Choosing operators to bound an ionization energy: one S–H σ bond and one lone pair of [HC≡C···H···SH]⁻ with H1 1.75 Å from C2 and 1.37 Å from S

The reacting complex [HC≡C···H···SH]⁻, with H1 1.75 Å from C2 and 1.37 Å from S, in a straight line. We keep 4 electrons in 3 localized RHF/6-31G* orbitals, and freeze the other 28. Filled in the mean field: 1 = σ(H1–S), 2 = sp(C2). Empty: 3 = σ*(H1–S).

Let a_p and b_p remove an up and a down electron from orbital p, and E_pq = a_p†a_q + b_p†b_q. Then H = Σ h_pq E_pq + ½ Σ (pq|rs) (E_pq E_rs − δ_qr E_ps) is defined by these rounded integrals, with h_pq = h_qp and (pq|rs) = (qp|rs) = (rs|pq). Any others are set to zero. That can drop small repulsion integrals, apart from their mean field, which we add to h. With that and the rounding, this H is only a model of the active space. Energies are in millihartree.
h11 = −1699, h22 = −1411, h33 = −957, h12 = −124, h13 = −167, h23 = −22
(11|11) = 626, (11|22) = 294, (11|33) = 536, (22|22) = 605, (22|33) = 379, (33|33) = 564
(12|12) = 10, (13|13) = 121, (23|23) = 59
(11|12) = 4, (11|13) = 24, (11|23) = 72, (22|12) = 20, (22|13) = 74, (22|23) = −91, (33|12) = 24, (33|13) = 95, (33|23) = 51
(12|13) = 32, (12|23) = 5, (13|23) = 8

Let E₁ be the lowest energy of this finite-basis H for 4 electrons with total spin 0 (sector 1), and E₂ that for 3 electrons with total spin 1/2 (sector 2), in the same orbitals. To bound E₂ − E₁ we need both energies from both sides. ⟨H⟩ is linear in the moments γ_pq = ⟨E_pq⟩ and Γ(pq|rs) = ⟨E_pq E_rs⟩ − δ_qr γ_ps, the spin-free one- and two-electron reduced density matrices (RDMs). As H is real, we can take the state to be real, with γ_pq = γ_qp and Γ(pq|rs) = Γ(rs|pq) = Γ(qp|sr). Minimizing ⟨H⟩ over all values of the moments that meet a chosen set of necessary conditions is a semidefinite program, and gives a lower bound (the variational 2-RDM method, or bootstrap).

Our operators are the excitations E_pq, the triplet excitations M_pq = √6 b_p†a_q, the singlet pairs S_pq = b_q a_p + b_p a_q, the triplet pairs T_pq = √6 a_q a_p, the hole pairs S† and T†, and c_p = √2 a_p and c†. The square roots only clear fractions. Averaging a state over all directions of its spin leaves γ and Γ unchanged, so we always do so, for trial states too. Then γ and Γ determine the averages of our operators' products. Normal ordering gives
⟨E_pq†E_rs⟩ = δ_pr γ_qs + Γ(qp|rs)
⟨M_pq†M_rs⟩ = 3δ_pr γ_qs − Γ(qp|rs) − 2Γ(qs|rp)
⟨S_pq†S_rs⟩ = Γ(pr|qs) + Γ(ps|qr)
⟨T_pq†T_rs⟩ = Γ(pr|qs) − Γ(ps|qr)
For holes, add 2δ_pq w_rs + 2δ_rs w_pq − δ_ps w_rq − δ_rq w_ps to each Γ(pq|rs), where w = δ − γ.

The N-representability conditions that we impose are:
- Sum rules, two for the number of electrons and one for the total spin: in sector 1, Σ γ_pp = 4, Σ_r Γ(pq|rr) = 3γ_pq and Σ_r Γ(pr|rq) = 0, and in sector 2, Σ γ_pp = 3, Σ_r Γ(pq|rr) = 2γ_pq and Σ Γ(pq|qp) = 0.
- Box bounds: 0 ≤ γ_pp ≤ 2, 0 ≤ Γ(pp|qq) ≤ 4, and any other γ is within ±1 and Γ within ±2.
- ⟨A†A⟩ ≥ 0 for each single operator A above.
- The square O†O has ⟨O†O⟩ ≥ 0 for every real combination O of the operators in a chosen basis, so that their moment matrix ⟨A†B⟩ is positive semidefinite. It has a block for each type of operator, and the constant 1 counts as type E. Complete blocks give the P (S, T), Q (S†, T†) and G (E, M) conditions. With only two holes, as in sector 1, Q alone would already be exact.

This H is small enough to diagonalize, so we do that first. To make a trial state for each sector, we take the main kets of its exact lowest state, and optimize and round their amplitudes. Each trial state, which we don't normalize, gives an upper bound. In its kets, pq creates the singlet pair a_p†b_q† + a_q†b_p†, pp creates a_p†b_p†, and a lone p creates a_p†.
ψ₁ = 200|11 22⟩ − 14|22 33⟩ − 7|11 33⟩
Its energy is U₁ ≈ −3843.825, and its correlation energy, counted from its first ket, is 10.8. The orbitals hold 1.99, 2.00 and 0.01 electrons.

ψ₂ = 100|11 2⟩ − 31|22 1⟩ − 12|11 3⟩ + 9|13 2⟩ − 8|33 2⟩ + 2|22 3⟩ + 2|33 1⟩
Its energy is U₂ ≈ −3669.477, and its correlation energy, counted from the determinant of its most occupied natural orbitals, is 14.1. The orbitals hold 1.89, 1.07 and 0.04 electrons. We also solve each sector with complete blocks beforehand, and use those bounds and the exact energies to decide when to stop.

Each sector's gap is its U minus its lower bound, a gain is a rise of that bound, and the window on E₂ − E₁ is the sum of the two gaps. We use one basis for both sectors. We start with an empty basis. The bounds are then −5793 and −5727.

At each step we look for single operators or groups of up to three that would rule out either sector's minimizer, and shortlist them by cheap estimates that use the trial states. We try each candidate by solving both sectors again, and keep the one that narrows the window most per operator. Those that we show or work through are picked afterwards: the winner, the best for each sector alone, and a sample that favours the better ones. We give each with the lowest eigenvalue that its block would have at each sector's minimizer. It can gain only where that is negative. Choices are made before rounding, and ties or very near ties are broken arbitrarily. Gains, losses and computed bounds follow from the rounded gaps, so a very small gain or loss shows as zero. Moments, matrix entries, weights and other diagnostics are each rounded from unrounded values, so they can disagree in the last digits, or show as zero when small. Numbers are computed in floating point unless they are called proved. Proved bounds are rounded outwards, and their differences come from the printed numbers. By the minimizer we mean the optimal moments, taken near their analytic centre if they aren't unique.

The dual solution is a certificate: it writes ⟨H⟩ as the bound plus nonnegative terms, such as weighted squares. A term's slack is its value in ψ, so the slacks add up to the gap and show where the bound, or ψ, falls short. In a tight certificate, an operator's square can therefore have a large weight only if the operator nearly annihilates ψ. A certificate's split into squares isn't unique, so squares that we quote in different places can come from different splits.

Step 1. The gaps are 1949 and 2058. We try 17 candidates, and show 9.
Sector 1. Terms with most slack, taking at most one from each block: 261(2 − Γ(22|23)) has 521; 129(2 + Γ(11|23)) has 259.
The minimizer in sector 2 has Γ(22|23) = 2 (0.03 in ψ₂; coefficient −182 in ⟨H⟩, counting every term with this moment), γ23 = −1 (−0.08 in ψ₂; coefficient −44 in ⟨H⟩), γ22 = 1, γ33 = 0, Γ(22|22) = 0, Γ(22|33) = 0 and Γ(23|32) = 0. For O = S22† − 0.9 S23†,
⟨O†O⟩ = [4 − 4γ22 + 2Γ(22|22)] + 0.81[2 − γ22 − γ33 + Γ(22|33) + Γ(23|32)] − 1.8[2Γ(22|23) − 2γ23] = 0.00 + 0.81 − 10.80 = −9.99, against 0.4 in ψ₂.
add | eigenvalue in sector 1 | in sector 2 | gain in sector 1 | in sector 2
M11, M23 | −2.0 | −6.0 | 258 | 192
M11, M23, M31 | −7.4 | −10 | 467 | 437
M11, M31, M32 | −4.7 | −11 | 379 | 435
M13, M33 | −6.0 | −6.0 | 137 | 84
M22, M23 | −8.0 | −7.6 | 614 | 612
M22, M32 | −3.7 | −3.0 | 488 | 284
S12, S13, S33 | −6.2 | −7.7 | 409 | 370
S11†, S12†, S13† | −6.2 | −4.7 | 584 | 374
S22†, S23† | −5.3 | −5.5 | 614 | 614
We keep S22† and S23†. Since S22† puts an electron into the nearly full sp(C2), it nearly annihilates ψ₁, and its square averages to only 0.0049 there. The new certificate in sector 1 has S22† in the square of S22† − 0.59 S23†, with weight 132.

Step 2. The gaps are 1335 and 1444. We try 11 candidates, and show 7.
The minimizer in sector 2 has Γ(13|33) = −2 (−0.01 in ψ₂; coefficient 190 in ⟨H⟩) and γ13 = 1 (0.14 in ψ₂; coefficient −334 in ⟨H⟩). For A = S13†, B = S33† and C = S11†,
⟨A†A⟩ = 2 − γ11 − γ33 + Γ(11|33) + Γ(13|31) = 0
⟨A†B⟩ = −2γ13 + 2Γ(13|33) = −6, ⟨B†B⟩ = 4 − 4γ33 + 2Γ(33|33) = 3.84
⟨A†C⟩ = −2γ13 + 2Γ(11|13) = 2, ⟨B†C⟩ = 2Γ(13|13) = −4, ⟨C†C⟩ = 4 − 4γ11 + 2Γ(11|11) = 0
So O = A + 0.9B + 0.3C has ⟨O†O⟩ = −8.6, against 2.6 in ψ₂.
add | eigenvalue 1 | eigenvalue 2 | gain 1 | gain 2
M11, M13 | −8.0 | −3.0 | 294 | 142
M11, M13, M32 | −12 | −8.5 | 529 | 332
M12, M13 | −6.0 | −7.4 | 210 | 175
S11†, S13†, S33† | −7.1 | −10 | 969 | 789
S12†, S13† | −7.3 | −7.2 | 392 | 300
S12†, S13†, S33† | −9.5 | −10 | 673 | 606
S13† | −4.5 | −5.9 | 44 | 68
We keep S11†, S13† and S33†. To see why S11† and S33† go together, note that S11†|22 33⟩ = S33†|11 22⟩. These kets have amplitudes −14 and 200 in ψ₁, so they cancel in S11† + 0.07 S33†. Its square averages to 0 in ψ₁, against 0.019 for S11† alone. The new certificate in sector 1 has S33† in the square of S11† + 0.49 S22† − 0.43 S23† + 0.11 S33† + …, with weight 287, and its cross terms with S33† supply all of the coefficient 121 of Γ(13|13) in ⟨H⟩.

Step 3. The gaps are 366 and 655. We try 9 candidates.
Sector 1. Terms with most slack: 128(1 − γ12) has 128; 54(2 + Γ(12|31)) has 108.
The minimizer in sector 2 has Γ(12|31) = −2 (0.13 in ψ₂; coefficient 64 in ⟨H⟩), γ22 = 1.02, γ23 = 1, γ33 = 0.04, Γ(12|21) = −0.96 and Γ(13|31) = −0.02. For O = E12 + E13,
⟨O†O⟩ = [γ22 + Γ(12|21)] + [γ33 + Γ(13|31)] + 2[γ23 + Γ(12|31)] = 0.06 + 0.02 − 2.00 = −1.92, against 0.24 in ψ₂.
add | eigenvalue 1 | eigenvalue 2 | gain 1 | gain 2
E12, E13 | −1.0 | −1.0 | 108 | 62
M11, M12 | −3.0 | −2.9 | 32 | 32
M11, M12, M21 | −6.7 | −5.6 | 191 | 176
M11, M21 | −6.0 | −4.7 | 64 | 62
M11, M21, M23 | −6.0 | −10 | 206 | 268
M12, M13 | −3.1 | −7.1 | 108 | 204
M21, M22 | −6.0 | −6.1 | 64 | 17
S12† | −6.2 | −8.3 | 366 | 315
c1†, c2†, c3† | −1.0 | −1.2 | 227 | 232
We keep S12†, which puts a singlet pair into σ(H1–S) and sp(C2). Since S12† puts an electron into the nearly full sp(C2), it nearly annihilates ψ₁, and its square averages to about 0 there. The new certificate in sector 1 has S12† in the square of S12† + 0.06 S22† + 0.05 S11† + 0.04 S13† + …, with weight 669, and its cross terms with S12† supply 54 of the coefficient 64 of Γ(12|31) in ⟨H⟩.

Step 4. The gaps are 0.095 and 340. We try 10 candidates, and show 7.
Sector 1. Terms with most slack: the square of S13† + 0.77 S23† + 0.36 S11† + 0.15 S22† + … with weight 241 has 0.095.
The minimizer in sector 2 has γ12 = 1 (0.28 in ψ₂; coefficient −248 in ⟨H⟩) and Γ(13|32) = 1.10 (−0.02 in ψ₂; coefficient 16 in ⟨H⟩). For A = T13† and B = T23†,
⟨A†A⟩ = 6 − 3γ11 − 3γ33 + Γ(11|33) − Γ(13|31) = 0.03
⟨A†B⟩ = −3γ12 + Γ(12|33) − Γ(13|32) = −4.10, ⟨B†B⟩ = 6 − 3γ22 − 3γ33 + Γ(22|33) − Γ(23|32) = 2.97
So O = A + 0.7B has ⟨O†O⟩ = −4.3, against 0.44 in ψ₂.
add | eigenvalue 1 | eigenvalue 2 | gain 1 | gain 2
1, E12 | 0.010 | −0.60 | 0.000 | 131
M13, M33 | 0.0002 | −2.6 | 0.000 | 70
S22, S23 | 0.010 | −2.4 | 0.000 | 72
T12†, T13† | 0 | −2.5 | 0.000 | 37
T13†, T23† | 0 | −2.9 | 0.000 | 160
c1†, c2† | 0.0027 | −0.59 | 0.000 | 135
c1†, c2†, c3† | 0.0027 | −1.2 | 0.000 | 240
We keep T13† and T23†. The operator T23† + 3.2 T13† puts an electron into the combination of orbitals φ2 + 3.2φ1 (where φ_p is orbital p), which already holds 1.98 electrons. So its square averages to only 0.10 in ψ₂, against 2.7 for T23† alone. The new certificate in sector 2 has T23† in the square of T13† + 0.3 T23†, with weight 76, and its cross terms with T23† supply −138 of the coefficient −248 of γ12 in ⟨H⟩.

Step 5. The gaps are 0.095 and 179.6. We try 5 candidates, and show 4.
Sector 2. Slack in each block or other part of the certificate, leaving out any that rounds to zero: box bounds 139, single operators 14, S† 26, T† 1.
The minimizer in sector 2 has Γ(12|23) = 0.88 (−0.07 in ψ₂; coefficient 10 in ⟨H⟩), γ13 = 1 (0.14 in ψ₂; coefficient −334 in ⟨H⟩), γ11 = 1.90, γ33 = 0.06, Γ(12|21) = −0.94 and Γ(23|32) = −0.03. For O = E23 − 0.8 E21,
⟨O†O⟩ = [γ33 + Γ(23|32)] + 0.64[γ11 + Γ(12|21)] − 1.6[γ13 + Γ(12|23)] = 0.03 + 0.61 − 3.01 = −2.37, against 0.49 in ψ₂.
add | eigenvalue 1 | eigenvalue 2 | gain 1 | gain 2
1, E13 | 0.010 | −0.62 | 0.000 | 76.3
E21, E22, E23 | 0.0027 | −2.2 | 0.000 | 128.7
E21, E23 | 0.0027 | −1.4 | 0.000 | 66.4
T12† | 0 | −3.7 | 0.000 | 112.5
We keep T12†, which puts a triplet pair into σ(H1–S) and sp(C2).

Step 6. The gaps are 0.095 and 67.1. We try 10 candidates, and show 7.
The minimizer in sector 2 has Γ(22|23) = 0.59 (0.03 in ψ₂; coefficient −182 in ⟨H⟩), Γ(22|22) = 0.18, Γ(22|33) = 0.02 and Γ(23|32) = −0.02. For O = S23 − 0.9 S22,
⟨O†O⟩ = [Γ(22|33) + Γ(23|32)] + 1.62Γ(22|22) − 3.6Γ(22|23) = 0.00 + 0.29 − 2.12 = −1.83, against 0.20 in ψ₂.
add | eigenvalue 1 | eigenvalue 2 | gain 1 | gain 2
E22, E23, E33 | 0.0027 | −0.77 | 0.000 | 33.4
E23, E33 | 0.0028 | −0.46 | 0.000 | 32.4
M23, M32, M33 | 0 | −1.9 | 0.000 | 34.8
M23, M33 | 0.0001 | −1.5 | 0.000 | 34.2
M32, M33 | 0.0001 | −1.6 | 0.000 | 27.8
S22, S23 | 0.010 | −1.0 | 0.000 | 37.6
S23, S33 | 0.010 | −1.0 | 0.000 | 35.4
We keep S22 and S23. Note that S23|13 2⟩ = −0.5 S22|22 1⟩. These kets have amplitudes 9 and −31 in ψ₂, so they cancel in S23 − 0.15 S22. Its square averages to 0.0052 in ψ₂, against 0.013 for S23 alone. The new certificate in sector 2 has S22 in the square of S23 − 0.16 S22, with weight 114, and its cross terms with S22 supply −73 of the coefficient −182 of Γ(22|23) in ⟨H⟩.

Step 7. The gaps are 0.095 and 29.53. We try 8 candidates, and show 4.
Sector 2. Terms with most slack: the square of S11† + 0.84 S13† + 0.62 S22† + 0.36 S33† + … with weight 72 has 15; the square of T12† − 0.3 T13† − 0.2 T23† with weight 129 has 3.7; the square of S13 with weight 83 has 3.5.
Sector 2. The off-diagonal moments that lower the minimizer's energy most, relative to ψ₂, are Γ(13|33) = −0.15 (−0.01 in ψ₂; coefficient 190 in ⟨H⟩), Γ(13|13) = −0.32 (−0.14 in ψ₂; coefficient 121 in ⟨H⟩) and γ13 = 0.19 (0.14 in ψ₂; coefficient −334 in ⟨H⟩).
The minimizer in sector 2 has Γ(13|32) = 0.14 (−0.02 in ψ₂; coefficient 16 in ⟨H⟩), γ11 = 1.81, γ13 = 0.19, γ33 = 0.04, Γ(11|11) = 1.67, Γ(11|13) = 0.25, Γ(11|23) = −0.14, Γ(13|31) = −0.03 and Γ(23|32) = −0.03. For O = E13 − 0.9 E23 − 0.2 E11,
⟨O†O⟩ = [γ33 + Γ(13|31)] + 0.81[γ33 + Γ(23|32)] + 0.04[γ11 + Γ(11|11)] − 1.8Γ(13|32) − 0.4[γ13 + Γ(11|13)] + 0.36Γ(11|23) = 0.01 + 0.01 + 0.14 − 0.25 − 0.18 − 0.05 = −0.32, against 0.054 in ψ₂.
add | eigenvalue 1 | eigenvalue 2 | gain 1 | gain 2
E11, E13, E23 | 0.0027 | −0.17 | 0.000 | 10.07
S11 | 0.010 | −0.0024 | 0.000 | 0.25
S13 | 0.0028 | −0.15 | 0.000 | 9.73
S13, S33 | 0.0027 | −0.34 | 0.000 | 16.13
We keep S13, which takes a singlet pair from σ(H1–S) and σ*(H1–S). Note that S13|11 3⟩ = −0.5 S22|22 1⟩. These kets have amplitudes −12 and −31 in ψ₂, so they cancel in S13 + 0.19 S22. Its square averages to 0.029 in ψ₂, against 0.042 for S13 alone. The new certificate in sector 2 has S13 in the square of S23 − 0.43 S13 − 0.11 S22, with weight 112.

Step 8. The gaps are 0.095 and 19.80. We try 7 candidates, and show 5.
The minimizer in sector 2 has Γ(13|33) = −0.10 (−0.01 in ψ₂; coefficient 190 in ⟨H⟩), Γ(11|33) = 0.04, Γ(13|31) = 0.01 and Γ(33|33) = 0.00. For O = S33 + 0.9 S13,
⟨O†O⟩ = 2Γ(33|33) + 0.81[Γ(11|33) + Γ(13|31)] + 3.6Γ(13|33) = 0.00 + 0.04 − 0.36 = −0.32, against 0.020 in ψ₂.
add | eigenvalue 1 | eigenvalue 2 | gain 1 | gain 2
E13, E22, E33 | 0.010 | −0.071 | 0.000 | 1.37
M13, M33 | 0.0002 | −0.21 | 0.000 | 1.96
S11, S12 | 0.0027 | −0.11 | 0.000 | 4.61
S12 | 0.0028 | −0.034 | 0.000 | 0.65
S33 | 0.0027 | −0.24 | 0.000 | 6.40
We keep S33, which takes a singlet pair from σ*(H1–S). The new certificate in sector 2 has S33 in the square of S23 − 0.87 S13 − 0.69 S33 − 0.45 S22, with weight 34, and its cross terms with S33 supply 80 of the coefficient 190 of Γ(13|33) in ⟨H⟩.

Step 9. The gaps are 0.095 and 13.40. We try 6 candidates.
The minimizer in sector 2 has Γ(13|13) = −0.309 (−0.14 in ψ₂; coefficient 121 in ⟨H⟩), γ11 = 1.87, γ13 = 0.14, γ33 = 0.049, Γ(11|33) = 0.028, Γ(13|31) = 0.004, Γ(13|33) = −0.004 and Γ(33|33) = 0.01. For O = M13 + 0.4 M33 − 0.2 M31,
⟨O†O⟩ = [3γ33 − 2Γ(11|33) − Γ(13|31)] + 0.16[3γ33 − 3Γ(33|33)] + 0.04[3γ11 − 2Γ(11|33) − Γ(13|31)] − 2.4Γ(13|33) + 1.2Γ(13|13) − 0.16[3γ13 − 3Γ(13|33)] = 0.087 + 0.019 + 0.222 + 0.010 − 0.371 − 0.069 = −0.102, against 0.055 in ψ₂.
add | eigenvalue 1 | eigenvalue 2 | gain 1 | gain 2
E11, E13, E31 | 0 | −0.031 | 0.000 | 5.18
M11, M21, M31 | 0 | −0.086 | 0.000 | 2.45
M13, M31 | 0 | −0.065 | 0.000 | 2.98
M13, M31, M33 | 0 | −0.088 | 0.000 | 5.19
S11 | 0.0001 | −0.11 | 0.000 | 9.20
S12 | 0.0027 | −0.026 | 0.000 | 0.74
We keep S11, which takes a singlet pair from σ(H1–S). Note that S13|13 2⟩ = S11|11 2⟩. These kets have amplitudes 9 and 100 in ψ₂, so they cancel in S13 − 0.09 S11. Its square averages to 0.013 in ψ₂, against 0.042 for S13 alone. The new certificate in sector 2 has S11 in the square of S13 − 0.48 S33 + 0.16 S22 − 0.15 S11 + …, with weight 193, and its cross terms with S11 supply 54 of the coefficient 121 of Γ(13|13) in ⟨H⟩.

Step 10. The gaps are 0.095 and 4.20. We try 5 candidates.
The minimizer in sector 2 has Γ(12|23) = −0.034 (−0.068 in ψ₂; coefficient 10 in ⟨H⟩) and Γ(23|32) = −0.017 (−0.013 in ψ₂; coefficient 59 in ⟨H⟩). For A = S23, B = S12 and C = S11,
⟨A†A⟩ = Γ(22|33) + Γ(23|32) = 0.0109
⟨A†B⟩ = Γ(12|23) + Γ(13|22) = 0.100, ⟨B†B⟩ = Γ(11|22) + Γ(12|21) = 0.96
⟨A†C⟩ = 2Γ(12|13) = −0.075, ⟨B†C⟩ = 2Γ(11|12) = 0.57, ⟨C†C⟩ = 2Γ(11|11) = 3.56
So O = A − 0.1B + 0.04C has ⟨O†O⟩ = −0.0044, against 0.0064 in ψ₂.
add | eigenvalue 1 | eigenvalue 2 | gain 1 | gain 2
M13, M22, M31 | 0 | −0.012 | 0.000 | 0.76
M13, M31 | 0 | −0.011 | 0.000 | 0.61
M13, M31, M32 | 0 | −0.012 | 0.000 | 0.62
S12 | 0.0001 | −0.051 | 0.000 | 1.17
T12, T13 | 0.0080 | −0.0086 | 0.000 | 0.48
We keep S12, which takes a singlet pair from σ(H1–S) and sp(C2).

Step 11. The gaps are 0.095 and 3.03. We try 5 candidates.
The minimizer in sector 2 has Γ(11|33) = 0.035 (0.040 in ψ₂) and Γ(13|31) = 0.005 (0.001 in ψ₂; coefficient 121 in ⟨H⟩). For A = T13 and B = T12,
⟨A†A⟩ = Γ(11|33) − Γ(13|31) = 0.03038
⟨A†B⟩ = Γ(11|23) − Γ(12|31) = −0.3015, ⟨B†B⟩ = Γ(11|22) − Γ(12|21) = 2.933
So O = A + 0.1B has ⟨O†O⟩ = −0.00059, against 0.0039 in ψ₂.
add | eigenvalue 1 | eigenvalue 2 | gain 1 | gain 2
M13, M21, M31 | 0 | −0.0057 | 0.000 | 0.39
M13, M22, M31 | 0 | −0.0058 | 0.000 | 0.26
M13, M31 | 0 | −0.0044 | 0.000 | 0.16
T12, T13 | 0.0080 | −0.00062 | 0.000 | 0.00
T12, T13, T23 | 0.0080 | −0.00080 | 0.000 | 0.00
We keep M13, M21 and M31. Note that M13|33 2⟩ = −M31|11 2⟩. These kets have amplitudes −8 and 100 in ψ₂, so they cancel in M13 − 0.08 M31. Its square averages to 0.0040 in ψ₂, against 0.036 for M13 alone. The new certificate in sector 2 has M31 in the square of M13 − 0.09 M31 − 0.03 M21, with weight 119, and its cross terms with M31 supply 61 of the coefficient 121 of Γ(13|13) in ⟨H⟩.

Step 12. The gaps are 0.095 and 2.637. We try 9 candidates, and show 6.
The minimizer in sector 2 has Γ(13|13) = −0.161 (−0.141 in ψ₂; coefficient 121 in ⟨H⟩) and Γ(13|23) = −0.069 (−0.040 in ψ₂; coefficient 16 in ⟨H⟩). For A = M13, B = M31 and C = M32,
⟨A†A⟩ = 3γ33 − 2Γ(11|33) − Γ(13|31) = 0.0435
⟨A†B⟩ = −3Γ(13|13) = 0.482, ⟨B†B⟩ = 3γ11 − 2Γ(11|33) − Γ(13|31) = 5.57
⟨A†C⟩ = −3Γ(13|23) = 0.208, ⟨B†C⟩ = 3γ12 − 2Γ(12|33) − Γ(13|32) = 0.88, ⟨C†C⟩ = 3γ22 − 2Γ(22|33) − Γ(23|32) = 3.20
So O = A − 0.08B − 0.04C has ⟨O†O⟩ = −0.0039, against 0.0050 in ψ₂.
add | eigenvalue 1 | eigenvalue 2 | gain 1 | gain 2
M11 | 0 | −0.0026 | 0.000 | 0.310
M12 | 0 | −0.000002 | 0.000 | 0.001
M12, M22, M23 | 0 | −0.0091 | 0.000 | 1.686
M22, M23, M32 | 0 | −0.010 | 0.000 | 1.435
M23 | 0 | −0.00010 | 0.000 | 0.012
M32 | 0 | −0.0056 | 0.000 | 1.044
We keep M32, which moves an electron from sp(C2) to σ*(H1–S) and flips its spin.

Step 13. The gaps are 0.095 and 1.593. We try 8 candidates.
The minimizer in sector 2 has Γ(12|21) = −0.987 (−0.974 in ψ₂; coefficient 10 in ⟨H⟩). For A = E12, B = E11 and C = E22,
⟨A†A⟩ = γ22 + Γ(12|21) = 0.0917
⟨A†B⟩ = γ12 + Γ(11|12) = 0.5729, ⟨B†B⟩ = γ11 + Γ(11|11) = 3.664
⟨A†C⟩ = Γ(12|22) = 0.2798, ⟨B†C⟩ = Γ(11|22) = 1.954, ⟨C†C⟩ = γ22 + Γ(22|22) = 1.259
So O = A − 0.22B + 0.12C has ⟨O†O⟩ = −0.00093, against 0.0089 in ψ₂.
add | eigenvalue 1 | eigenvalue 2 | gain 1 | gain 2
E11, E12, E22 | 0.010 | −0.00087 | 0.000 | 0.022
M11 | 0 | −0.00063 | 0.000 | 0.091
M12 | 0 | −0.00034 | 0.000 | 0.046
M22 | 0 | −0.0010 | 0.000 | 0.145
M23 | 0 | −0.000014 | 0.000 | 0.002
M33 | 0 | −0.0060 | 0.000 | 0.108
T12, T13 | 0.0080 | −0.0010 | 0.000 | 0.016
T12, T13, T23 | 0.0080 | −0.0012 | 0.000 | 0.019
We keep M22, which flips the spin in sp(C2).

Step 14. The gaps are 0.095 and 1.448. We try 7 candidates, and show 6.
The minimizer in sector 2 has Γ(33|33) = 0.020 (0.012 in ψ₂). For A = M33, B = M31 and C = M32,
⟨A†A⟩ = 3γ33 − 3Γ(33|33) = 0.0549
⟨A†B⟩ = 3γ13 − 3Γ(13|33) = 0.442, ⟨B†B⟩ = 3γ11 − 2Γ(11|33) − Γ(13|31) = 5.58
⟨A†C⟩ = 3γ23 − 3Γ(23|33) = −0.213, ⟨B†C⟩ = 3γ12 − 2Γ(12|33) − Γ(13|32) = 0.87, ⟨C†C⟩ = 3γ22 − 2Γ(22|33) − Γ(23|32) = 3.20
So O = A − 0.1B + 0.1C has ⟨O†O⟩ = −0.0057, against 0.012 in ψ₂.
add | eigenvalue 1 | eigenvalue 2 | gain 1 | gain 2
E11, E12, E22 | 0.010 | −0.00066 | 0.000 | 0.007
M11 | 0 | −0.0013 | 0.000 | 0.132
M12 | 0 | −0.0016 | 0.000 | 0.281
M23 | 0 | −0.0016 | 0.000 | 0.246
M33 | 0 | −0.0066 | 0.000 | 0.182
T12, T13 | 0.0080 | −0.0016 | 0.000 | 0.049
We keep M12, which moves an electron from sp(C2) to σ(H1–S) and flips its spin. The operator M12 + 0.3 M22 puts an electron into the combination of orbitals φ1 + 0.3φ2, which already holds 1.98 electrons. So its square averages to only 0.049 in ψ₂, against 0.29 for M12 alone. The new certificate in sector 2 has M12 in the square of M13 + 0.17 M12 − 0.08 M31 + 0.07 M22 + …, with weight 221, and its cross terms with M12 supply 19 of the coefficient 64 of Γ(12|13) in ⟨H⟩.

With 21 operators added, the gaps are 0.095 and 1.167. We stop here, because little is left to gain in this way. Complete blocks would leave 0.095 and 0.631. This is what each of the earlier choices is now worth:
operators | loss in sector 1 if removed | in sector 2
S22†, S23† | 2.215 | 115.6
S11†, S13†, S33† | 3.27 | 6.23
S12† | 0.362 | 7.91
T13†, T23† | 0.000 | 0.109
T12† | 0.000 | 0.025
S22, S23 | 0.000 | 41.7
S13 | 0.000 | 18.79
S33 | 0.000 | 2.79
S11 | 0.000 | 7.24
S12 | 0.000 | 1.131
M13, M21, M31 | 0.000 | 1.86
M32 | 0.000 | 0.238
M22 | 0.000 | 0.380

The sum-of-squares certificate for the conditions that we chose, rounded to rational numbers and verified in exact arithmetic, proves E₁ ≥ −3843.920. These are some of its main squares:
weight | operator | slack
318 | S22† − 0.22 S23† + 0.13 S11† + 0.04 S33† | 0.001
206 | S11† + 0.1 S23† + 0.07 S33† | 0.006
120 | M13 − 0.07 M31 − 0.06 M21 − 0.03 M12 + … | 0.005
54 | M21 + 0.51 M12 + … | 0.011

The sum-of-squares certificate for the conditions that we chose, rounded to rational numbers and verified in exact arithmetic, proves E₂ ≥ −3670.644. These are some of its main squares:
weight | operator | slack
370 | S13 + 0.13 S12 − 0.1 S11 + 0.04 S33 + … | 0.03
221 | M13 + 0.17 M12 − 0.08 M31 + 0.07 M22 + … | 0.59
87 | S23 − 0.66 S22 + 0.31 S12 − 0.13 S33 + … | 0.11
24 | T13† + 0.3 T23† + 0.17 T12† | 0.17

With the trial states, we have proved −3843.920 ≤ E₁ ≤ −3843.825 and −3670.644 ≤ E₂ ≤ −3669.476, and so 173.181 ≤ E₂ − E₁ ≤ 174.444. In particular, sector 1 is the lower. This holds for this rounded H, and is not a bound for the real molecule. Our earlier diagonalization gave E₂ − E₁ ≈ 174.374.